Weighted Anderson clusters for a spin-(½, 1, 5/2) Heisenberg strip with three sites, one square and one pendant spin per cell

Each cell n ∈ ℤ has spins aₙ, bₙ and cₙ of lengths ½, 1 and 5/2 (ħ = 1), and

H = Σₙ [0.5 aₙ·bₙ + aₙ·bₙ₊₁ + bₙ·aₙ₊₁ + bₙ·cₙ].

Bound the ground-state energy per cell, e, by sharing each coupling among its copies in a finite cluster, equally and then optimally.

Gaps and percentage ranges come from the printed, rounded bounds, and the ranges are rounded outwards (lower ends down, upper ends up).

If the translates of K add up to H, then e is at least K's lowest level. All bounds are verified and rounded outwards. On the consecutive sites a₁, b₁, c₁, a₂, b₂ (written a₁…b₂), equal shares give

K = (1/4) (a₁·b₁ + a₂·b₂) + a₁·b₂ + b₁·a₂ + b₁·c₁.

The lowest sectors of K begin at −3.990 for total spin ½ (4 multiplets), −5.1944 for 3/2 (8), −4.934 for 5/2 (10) and −3.493 for 7/2 (8). So e ≥ −5.195.

The lowest multiplet has ⟨a₁·b₁⟩ = −0.27 and ⟨a₂·b₂⟩ = −0.65. To first order, moving part of a positive coupling to a copy with a higher mean raises the level. Optimizing and rounding gives

K = 0.75 a₁·b₁ − 0.25 a₂·b₂ + a₁·b₂ + b₁·a₂ + b₁·c₁.

The lowest sectors of K begin at −4.329 for total spin ½, −5.111 for 3/2, −5.076 for 5/2 and −4.002 for 7/2. So e ≥ −5.111. This cluster's −5.110 in the table below uses the shares before rounding.

Matrix-product states of bond dimension χ give e ≤ −4.428 (χ = 2), −4.608 (χ = 4) and −4.641 (χ = 8 to 48). For 6 of the 8 clusters tried, picked by their results, the table has the lower bound with equal shares, that level's total spin, and the bound with optimized shares. A gap is the distance to −4.641 as a fraction of |e| ≈ 4.641.

cluster | spins | states | equal shares | total spin | gap | optimized | gap | time
a₁…b₂ | 5 | 216 | −5.195 | 3/2 | 12% | −5.110 | 10% | 0.02 s
a₁…c₂ | 6 | 1296 | −4.920 | 4 | 6.0% | −4.920 | 6.0% | 0.02 s
a₁…a₃ | 7 | 2592 | −4.797 | 9/2 | 3.4% | −4.713 | 1.6% | 0.2 s
b₁…b₃ | 7 | 3888 | −5.082 | 3 | 9.5% | −4.983 | 7.4% | 0.2 s
c₁…c₃ | 7 | 7776 | −4.920 | degenerate | 6.0% | −4.920 | 6.0% | 0.05 s
a₁…b₃ | 8 | 7776 | −4.854 | 7/2 | 4.6% | −4.709 | 1.5% | 0.9 s

So −4.709 ≤ e ≤ −4.641. The lower bound comes from the row a₁…b₃, whose shares are listed below. The cluster b₁…b₃, which cuts a₁·b₁, a₀·b₁, a₁·b₂ on the left and a₃·b₄, b₃·a₄, b₃·c₃ on the right, leaves an optimized gap of 0.342, which is 4.8 times the 0.072 of a₁…a₃, which cuts a₀·b₁, b₀·a₁ on the left and a₃·b₃, a₂·b₃, a₃·b₄ on the right. On a₁…a₃ optimizing gains 0.084. With the rest kept equal, reweighting aₙ·bₙ alone recovers 2% of the unrounded gain; bₙ·aₙ₊₁ and bₙ·cₙ alone, 80% (separate gains need not add up).

On a₁…b₃, the rounded shares below, listed from left to right, prove e ≥ −4.709. At the optimum, some state of the lowest level gives all copies of a term one mean. The means are uncertified.

term | copies' means at equal shares | new shares | common mean at the optimum | trial state
aₙ·bₙ | −0.42, −0.35, −0.67 | 0.04, 0.51, −0.05 | −0.495 | −0.454
aₙ·bₙ₊₁ | −0.63, −0.87 | 0.94, 0.06 | −0.634 | −0.568
bₙ·aₙ₊₁ | −0.49, −0.60 | 0.11, 0.89 | −0.624 | −0.568
bₙ·cₙ | −3.40, −3.23 | 0.04, 0.96 | −3.203 | −3.279

The classical energy is −3.75, so fluctuations deepen it by 23.7 to 25.6%. Linear spin-wave theory gives −4.6144, above [−4.709, −4.641].

With coupling J on aₙ·bₙ₊₁, bₙ·aₙ₊₁ and bₙ·cₙ, the cluster a₁…b₂ has these rounded best shares. The upper bounds use χ ≤ 16.

J | equal-share bound | shares of aₙ·bₙ | e ≥ | e ≤
0.25 | −1.522 | 0.5, 0 | −1.480 | −1.383
0.5 | −2.727 | 0.5, 0 | −2.665 | −2.447
1.5 | −7.682 | 5/6, −1/3 | −7.578 | −6.854
2 | −10.175 | 0.75, −0.25 | −10.064 | −9.071